A donor in a parabolic well and a perpendicular magnetic field

The confinement has ω_z = 1, and B = 3 lies along z. In effective atomic units and without spin, H = ½(p + A)² + ½z² − 1/r, with A = (−1.5y, 1.5x, 0). Enclose E, the lowest level with L_z = m = −1 and even parity under z → −z, in the 3D continuum.

Bounds, including intermediate ones, are rounded outwards (lower ones down, upper ones up). Gaps and percentages come from the printed numbers.

In this sector H = H₀ − 1/r with H₀ = ½p² + 1.125ρ² + ½z² − 1.5, where ρ² = x² + y². Its transverse frequency is 1.5. Its spectrum in the sector starts at E₀ = 2·1.5 + 0.5·1 − 1.5 = 2.

Dropping the harmonic terms leaves the Coulomb level n = 2, so E ≥ −1/8 − 1.5. By the diamagnetic inequality, 0.255(p + A)² − 1/r ≥ −0.5/0.51. The rest of H is at least 1.0849, so E ≥ 0.1045. The tangent 1.125ρ² ≥ 1.4309 − 0.455/ρ² turns |m| = 1 into 0.3 and n into 1.3, so dropping the well in z, E ≥ −0.3650. Giving 0.12p² to the attraction puts its level n = 2 at −0.125/0.24. Then H₀ − 0.12p² starts at 3.5·√0.76 − 1.5 ≥ 1.5512. Together, E ≥ 1.0303. From above, the trial function r e^(−λr) with nℓ = 2p has ⟨H⟩ = 0.5λ² − 0.5λ − 1.5 + 7.5/λ², and λ = 2.1 gives E ≤ 1.3557.

To prove E ≥ ε, show that H − ε has no negative eigenvalue. For a share t of the kinetic energy, write H − ε = [t(p² + λ²)/2 − 1/r] + W. The bracket is diagonal in the Sturmians, which are Coulomb functions with the common exponent λ and ⟨1/r⟩ = 1. Its entries are tλn − 1, with n = radial nodes + ℓ + 1, so only the first few are negative. If W ≥ 0, then W ≥ WP(PWP)⁻¹PW for any projector P (Aronszajn), and with P on a few Sturmians that leaves a finite matrix. For one function φ, with w = ⟨s, Wφ⟩ on each Sturmian s, the determinant changes sign, so that one negative eigenvalue is lifted, if ⟨φ, Wφ⟩ + Σw²/(tλn − 1) < 0. Sturmians left out of a table have w = 0.

Take t = 0.2183, λ = 2.2 and ε = 1.064. Then H₀ − 0.10915p² starts at 3.5·√0.7817 − 1.5 ≥ 1.5944. That is at least ε + tλ²/2 = 1.592286, so W ≥ 0. For the single Sturmian φ with nℓ = 2p,
  Wφ = [3.43948/r − 4.984 + 1.125ρ² + ½z²]φ.
The table has each operator's element between s and φ at λ = 1. By scaling, w is their sum with the weights −4.984/2.2 ≈ −2.265455, 1.125/2.2³ ≈ 0.1056536 and 0.5/2.2³ ≈ 0.04695718, plus 3.43948 for s = φ.
s (nℓ) | overlap | ρ² | z² | w | tλn − 1 | w²/(tλn − 1)
2p | 2 | 12 | 3 | 0.31728 | −0.03948 | −2.5498
3p | −1 | −18 | −9/2 | 0.15238 | 0.44078 | 0.052679
4p | 0 | 18√10/5 | 9√10/10 | 1.3364 | 0.92104 | 1.9391
4f | 0 | −8√15/5 | 8√15/5 | −0.36373 | 0.92104 | 0.14364
5p | 0 | −6√5/5 | −3√5/10 | −0.31500 | 1.4013 | 0.070809
5f | 0 | 2√30/5 | −2√30/5 | 0.12860 | 1.4013 | 0.011802
The last column and ⟨φ, Wφ⟩ = 0.31728 add up to −0.014 < 0. That lifts the bracket's only negative entry, so E ≥ 1.064.

Now P takes all Sturmians with n ≤ N. The upper bound is Rayleigh–Ritz's in the same shells, with its own λ, and both are checked in interval arithmetic.
N | functions | λ | t | lower | upper | gap/binding | seconds, given λ
2 | 1 | 2.5 | 0.1867 | 1.072 | 1.36 | 0.31 | 0.02
3 | 2 | 3.5 | 0.1167 | 1.0740 | 1.156 | 0.089 | 0.01
4 | 4 | 2.7 | 0.1684 | 1.0779 | 1.104 | 0.028 | 0.02
6 | 9 | 3 | 0.1458 | 1.07857 | 1.0809 | 0.0025 | 0.02
8 | 16 | 4 | 0.09407 | 1.078696 | 1.07884 | 1.6e-4 | 0.02
11 | 30 | 5 | 0.06451 | 1.078709 | 1.0787283 | 2.1e-5 | 0.03
15 | 56 | 6 | 0.046 | 1.078726827 | 1.078726878 | 5.5e-8 | 0.02
The binding energy obeys 0.921273122 ≤ E₀ − E ≤ 0.921273173, and relative gaps use its lower end. The earlier lower bounds fall short of the best upper one by 293% (free atom), 106% (diamagnetic inequality), 157% (tangent), 5.3% (shared kinetic energy) and 1.6% (one-function projection).

Keeping only the lowest angular momenta, at N = 11 and the same λ, with t searched afresh:
max ℓ | its weight in ψ at N = 15 (uncertified) | lower | upper
1 | 0.9905 | 1.0771 | 1.103
3 | 0.0094 | 1.078707 | 1.07922
5 | 9.8e-5 | 1.078707 | 1.0787360
7 | 1.0e-6 | 1.078709 | 1.0787284

The best Ritz function's moments (uncertified), with the first trial's in brackets, are ⟨1/r⟩ ≈ 0.964 (1.05), ⟨ρ²⟩ ≈ 1.18 (1.36) and ⟨z²⟩ ≈ 0.404 (0.340).

Other levels, bounded the same way:
sector | level | lower | upper | level − E ≥ | ≤
m = 0, even in z | 1 | 0.51985 | 0.51986 | −0.55888 | −0.55886
m = 0, odd in z | 1 | 2.14812 | 2.14814 | 1.06939 | 1.06942
m = −1, odd in z | 1 | 2.31170 | 2.31174 | 1.23297 | 1.23302

The sector's lowest level of H + gρ² is concave in g, and its slope is the mean ⟨ρ²⟩. So the chords between lower bounds at ±g and E ≤ 1.078726878 enclose that mean.
g | lower at g | lower at −g | mean ≥ | ≤
0.3 | 1.413704908 | 0.699720960 | 1.11 | 1.27
0.03 | 1.113932013 | 1.043090347 | 1.173 | 1.188
0.003 | 1.082266484 | 1.075182858 | 1.1798 | 1.1814
The magnetic moment is −dE/dB = 0.5 − 0.75⟨ρ²⟩, so it lies between −0.3861 and −0.3848.